How a Zeeman field on C4 polarizes the rest of borole

Borole, C₄H₅B, is the planar ring BH–CH–CH–CH–CH, numbered 1 to 5 in that order. The ring atoms lie on a circle in the yz plane, with z pointing from its centre to B1 and numbers increasing from +z towards +y, and outside bonds are radial. Its bonds, and their symmetric copies, are B1–C2 = 1.59, C2–C3 = 1.35, C3–C4 = 1.51, B–H = 1.19 and C–H = 1.09 Å. Ĥ is the Coulomb Hamiltonian of 4 π electrons (30 more are frozen) in 5 orbitals: π₁² π₂² of Hartree–Fock (RHF) in cc-pVDZ, and the 3 virtual π combinations closest to the STO-3G space. Its rounded integrals define a finite-basis problem, not the continuum one. Energies are in Eh, with totals counted from E(RHF) = −179.020 Eh. The Fock levels are π₁ −0.452 (28% each on C3 and C4), π₂ −0.310 (31% each on C2 and C5), π₃ 0.118 (46% on B1), π₄ 0.368 (31% each on C3 and C4) and π₅ 0.375 (48% on B1). Percentages are uncertified weights of orbitals on atoms and, below, of vectors in excitations i → a of the RHF determinant (only the largest are listed).

ψ is the lowest of 28 ¹A₁ states (in C₂v), with energy E₀. Let O_b be the π spin S_z on atom b, in Löwdin-orthogonalized projections of the valence STO-3G functions. Adding −εO_a to Ĥ, where a is C4, changes ⟨O_b⟩ by εR_b to first order. Bound R_b, first when b is C2. Bounds are rounded outwards. Widths are taken from the printed bounds; other table entries, intermediate steps and diagnostics use unrounded values.

As an exception, the self-response's ratio to the uncoupled one comes from the printed numbers. Its range is rounded outwards.

R_b = 2⟨f|K⁻¹|g⟩, where K = Ĥ − E₀, and f and g are O_aψ and O_bψ, both triplets. An untimed diagonalization, then verified, supplies ψ and the gap in K ⪰ Δ for each symmetry in which f has a part:
symmetry | states | lowest state | Δ | f consists of | ‖f‖ | ‖g‖ | ⟨f, g⟩
³A₁ | 21 | 60% π₁ → π₃ | 0.210 | 47% π₂ → π₄ and 39% π₁ → π₃ | 0.2822 | 0.2754 | −0.074
³B₂ | 24 | 86% π₂ → π₃ | 0.122 | 58% π₁ → π₄ and 29% π₂ → π₃ | 0.2972 | 0.3017 | 0.0804

For any x and y, with residuals r = f − Kx and s = g − Ky, J = ⟨f, y⟩ + ⟨x, s⟩ is off by ⟨r|K⁻¹|s⟩. As ‖2K⁻¹ − 1/Δ‖ ≤ 1/Δ, R_b lies in 2J + (⟨r, s⟩ ± ‖r‖‖s‖)/Δ, summed over symmetries (Barnsley–Robinson). With x = y = 0 this is (−0.07399 ± 0.2822×0.2754)/0.210 + (0.08039 ± 0.2972×0.3017)/0.122 ≈ [−0.80, 1.42]. Taking x = f/ω, with f's mean excitation energy ω = 0.222 and 0.257, and y likewise, gives 0.1039 + (−0.006453 ± 0.06551×0.1154)/0.210 + (0.02595 ± 0.2049×0.1693)/0.122 ≈ [−0.04, 0.61]. Later rows make J stationary in larger spaces: the span of O_cψ over all atoms c, or excitations of the determinant. Widths are relative to the uncertified R_b = 0.342.
x and y | dimension | ms | 2J | centre shift | ± | R_b | relative width | R_a
x = y = 0 | 0 | 2 | 0 | 0.307 | 1.105 | [−0.80, 1.42] | 649% | [0.00, 2.21]
x ∝ f, y ∝ g | 2 | 1 | 0.104 | 0.182 | 0.32 | [−0.04, 0.61] | 190% | [1.40, 2.14]
span of all O_cψ | 4 | 2 | 0.065 | 0.254 | 0.267 | [0.05, 0.59] | 158% | [1.46, 2.04]
singles | 6 | 2 | 0.258 | 0.407 | 0.818 | [−0.16, 1.49] | 482% | [1.46, 3.16]
up to doubles | 24 | 2 | 0.258 | 0.393 | 0.763 | [−0.12, 1.42] | 450% | [1.49, 3.09]
up to triples | 42 | 2 | 0.34207 | 0.00007 | 0.00051 | [0.3416, 0.3427] | 0.32% | [1.76456, 1.76491]

Pooling the symmetries, with one gap and total norms, would make the doubles' interval 1.2 times as wide. The 4 vectors made from the correlated ψ give an interval 2.9 times narrower than the 24 excitations of the determinant.

For all atoms, beside the uncertified sum over uncoupled RHF orbitals:
b | bonds from C4 | ⟨f, g⟩ | uncoupled | x ∝ f, y ∝ g | span of all O_cψ | up to triples | first of all the trial spaces to fix the sign
C4 | 0 | 0.1680 | 0.382 | [1.40, 2.14] | [1.46, 2.04] | [1.76456, 1.76491] | x ∝ f, y ∝ g
C3 | 1 | −0.0087 | −0.008 | [−0.66, 0.08] | [−0.56, 0.02] | [−0.28952, −0.28917] | up to triples
C5 | 1 | −0.1544 | −0.344 | [−1.94, −1.29] | [−1.92, −1.38] | [−1.6692, −1.6680] | x ∝ f, y ∝ g
B1 | 2 | −0.0113 | −0.041 | [−0.162, −0.128] | [−0.158, −0.142] | [−0.14919, −0.14869] | x ∝ f, y ∝ g
C2 | 2 | 0.0064 | 0.010 | [−0.04, 0.61] | [0.05, 0.59] | [0.3416, 0.3427] | span of all O_cψ

Alternation of the sign with the number of bonds provably fails at B1. By the best bounds on R_a, the self-response is 4.61 to 4.63 times the uncoupled one.